Order of two Bloch levels at Γ in an orthorhombic lattice with space group Pna2₁

A particle in the infinite continuum has H = −∇² + V, with

V = −0.8 C₁ − C₂ + C₃ + 1.5 C₄
C₁ = cos x cos y
C₂ = sin y cos z
C₃ = sin x cos y sin z
C₄ = sin x cos y cos z

The coordinates are the phases bᵢ·r of the cell's reciprocal basis, so ∇² = ∂x² + 1.5∂y² + 2∂z², with energies in units of ħ²b₁²/2m. Reciprocal vectors G = (h, j, l) have integer entries, and |G|² = h² + 1.5j² + 2l².

At Bloch vector k = (0, 0, 0), sector A is even under (x, y, z) → (−x + π, y + π, z + π), and odd under (x + π, −y + π, z). Sector B is even under (−x, −y, z + π), and odd under (−x + π, y + π, z + π). Bound their lowest levels, E_A and E_B, and Δ = E_B − E_A.

Bounds are rounded outwards (lower ones down, upper ones up), and each term in a sum's upper bound is rounded up. Percentages and bounds on Δ come from the printed numbers.

Term by term V ≥ −(0.8×1 + 1×1 + 1×1 + 1.5×1) = −4.3, and subdividing the cell proves V ≥ v = −2.16.

Sector A has symmetrized waves of kinetic energy 1, 2.5, 3, …, of which seven are needed.

function | kinetic energy t | mean square
f₁ = sin x | 1 | 1/2
f₂ = cos y cos z | 3.5 | 1/4
f₃ = cos y sin z | 3.5 | 1/4
f₄ = sin x sin y cos z | 4.5 | 1/8
f₅ = sin 2x cos y | 5.5 | 1/4
f₆ = cos 2x cos y cos z | 7.5 | 1/8
f₇ = cos 2x cos y sin z | 7.5 | 1/8

C₁f₁ = (1/2) f₅
C₂f₁ = f₄
C₃f₁ = (1/2) f₃ − (1/2) f₇
C₄f₁ = (1/2) f₂ − (1/2) f₆
Vf₁ = 0.75 f₂ + 0.5 f₃ − f₄ − 0.4 f₅ − 0.75 f₆ − 0.5 f₇

So f₁ has energy θ = 1, and squared couplings (after normalization) w₂ = 0.75²/2 = 0.28125, w₃ = 0.5²/2 = 0.125, w₄ = 1²/4 = 0.25, w₅ = 0.4²/2 = 0.08, w₆ = 0.75²/4 = 0.140625 and w₇ = 0.5²/4 = 0.0625. Orthogonal to f₁, H ≥ t + v ≥ 2.5 − 2.16 = 0.34. By the Schur complement, any E below 0.34 with Σ w/(t + v − E) ≤ θ − E is a lower bound. At E = 0.33 the sum is 0.40625/1.01 + 0.25/2.01 + 0.08/3.01 + 0.203125/5.01 ≤ 0.403 + 0.125 + 0.027 + 0.041 = 0.596, and θ − E = 0.67, so E_A ≥ 0.33. Temple's inequality gives nothing from f₁, since 0.34, the bound on the sector's second level, doesn't exceed θ. V averages 0 in f₂, so f₁ + u f₂ has energy (1 + 0.75 u + 1.75 u²)/(1 + 0.5 u²), and u = −0.29 gives E_A ≤ 0.90.

Sector B starts at t = 1, 1.5, 2.5, …, of which six are needed.

function | t | mean square
g₁ = cos x | 1 | 1/2
g₂ = cos y | 1.5 | 1/2
g₃ = cos x sin y cos z | 4.5 | 1/8
g₄ = cos 2x cos y | 5.5 | 1/4
g₅ = sin 2x cos y sin z | 7.5 | 1/8
g₆ = sin 2x cos y cos z | 7.5 | 1/8

C₁g₁ = (1/2) g₂ + (1/2) g₄
C₂g₁ = g₃
C₃g₁ = (1/2) g₅
C₄g₁ = (1/2) g₆
Vg₁ = −0.4 g₂ − g₃ − 0.4 g₄ + 0.5 g₅ + 0.75 g₆

Here θ = 1, and w₂ = 0.4² = 0.16, w₃ = 1²/4 = 0.25, w₄ = 0.4²/2 = 0.08, w₅ = 0.5²/4 = 0.0625 and w₆ = 0.75²/4 = 0.140625. E must stay below 1.5 − 2.16 = −0.66. At E = −0.76 the sum is 0.16/0.1 + 0.25/3.1 + 0.08/4.1 + 0.203125/6.1 ≤ 1.600 + 0.081 + 0.020 + 0.034 = 1.735, and θ − E = 1.76, so E_B ≥ −0.76. Temple fails, as −0.66 ≤ θ. V averages 0 in g₂, so g₁ + u g₂ has energy (1 − 0.8 u + 1.5 u²)/(1 + u²), and u = 0.55 gives E_B ≤ 0.78.

So far −1.66 ≤ Δ ≤ 0.45, which leaves the order open. Now let P project on a sector's n functions of least kinetic energy, listed above or not. Ritz's upper bound ignores the rest. Schur's lower bound keeps the couplings to them, but lowers V to −2.16 among them. Aronszajn's lowers W = V + 2.16 ≥ 0 to WP(PWP)⁻¹PW, and also bounds the second level, which Temple's inequality needs.

sector | n | Ritz (upper) | Schur | Aronszajn | Temple | (upper − best lower)/splitting | time
A | 1 | 1.00 | 0.33 | 0.33 | no bound | 723% | 4 ms
A | 4 | 1.00 | 0.35 | 0.48 | −1.98 | 561% | 3 ms
A | 9 | 0.761 | 0.711 | 0.713 | 0.578 | 52% | 4 ms
A | 22 | 0.7274 | 0.7249 | 0.7250 | 0.7080 | 2.6% | 6 ms
A | 50 | 0.725339 | 0.725310 | 0.725310 | 0.724941 | 0.031% | 10 ms
A | 111 | 0.72531301 | 0.72531286 | 0.72531286 | 0.72530959 | 0.00016% | 24 ms
B | 1 | 1.00 | −0.76 | −0.69 | no bound | 1824% | 5 ms
B | 3 | 0.78 | 0.27 | 0.42 | −11.92 | 389% | 4 ms
B | 7 | 0.683 | 0.612 | 0.615 | 0.202 | 73% | 5 ms
B | 18 | 0.6348 | 0.6320 | 0.6322 | 0.6063 | 2.8% | 7 ms
B | 43 | 0.63282 | 0.63264 | 0.63265 | 0.62942 | 0.18% | 10 ms
B | 97 | 0.63266722 | 0.63266699 | 0.63266699 | 0.63265844 | 0.00025% | 25 ms

Hence −0.09264602 ≤ Δ ≤ −0.09264564, and B is lower. Among all the levels at this k (uncertified), E_A is band 3 and E_B is band 2.

First-order perturbation theory gives Δ = 0, missing the splitting. Second order gives 1 − 0.40625/2.5 − 0.25/3.5 − 0.08/4.5 − 0.203125/6.5 ≈ 0.71704 for A, which is provably too low, by about 8.9% of |Δ|. For B it gives 1 − 0.16/0.5 − 0.25/3.5 − 0.08/4.5 − 0.203125/6.5 ≈ 0.55954, which is provably too low, by about 79% of |Δ|.

Against E_A ≈ 0.7253, at n = 9 the Ritz value, 0.7609, is 0.0356 too high and the Schur bound, 0.7110, is 0.0143 too low. The omitted part of the state has mean kinetic energy 7.6 and mean potential −0.4 (uncertified), where the bound assumes −2.16. Giving every omitted function the least of their kinetic energies, 6, makes the Schur bound 0.6839, which multiplies its error by 2.9. Using the floor −4.3 instead makes the Schur bound 0.6643, which multiplies its error by 4.3.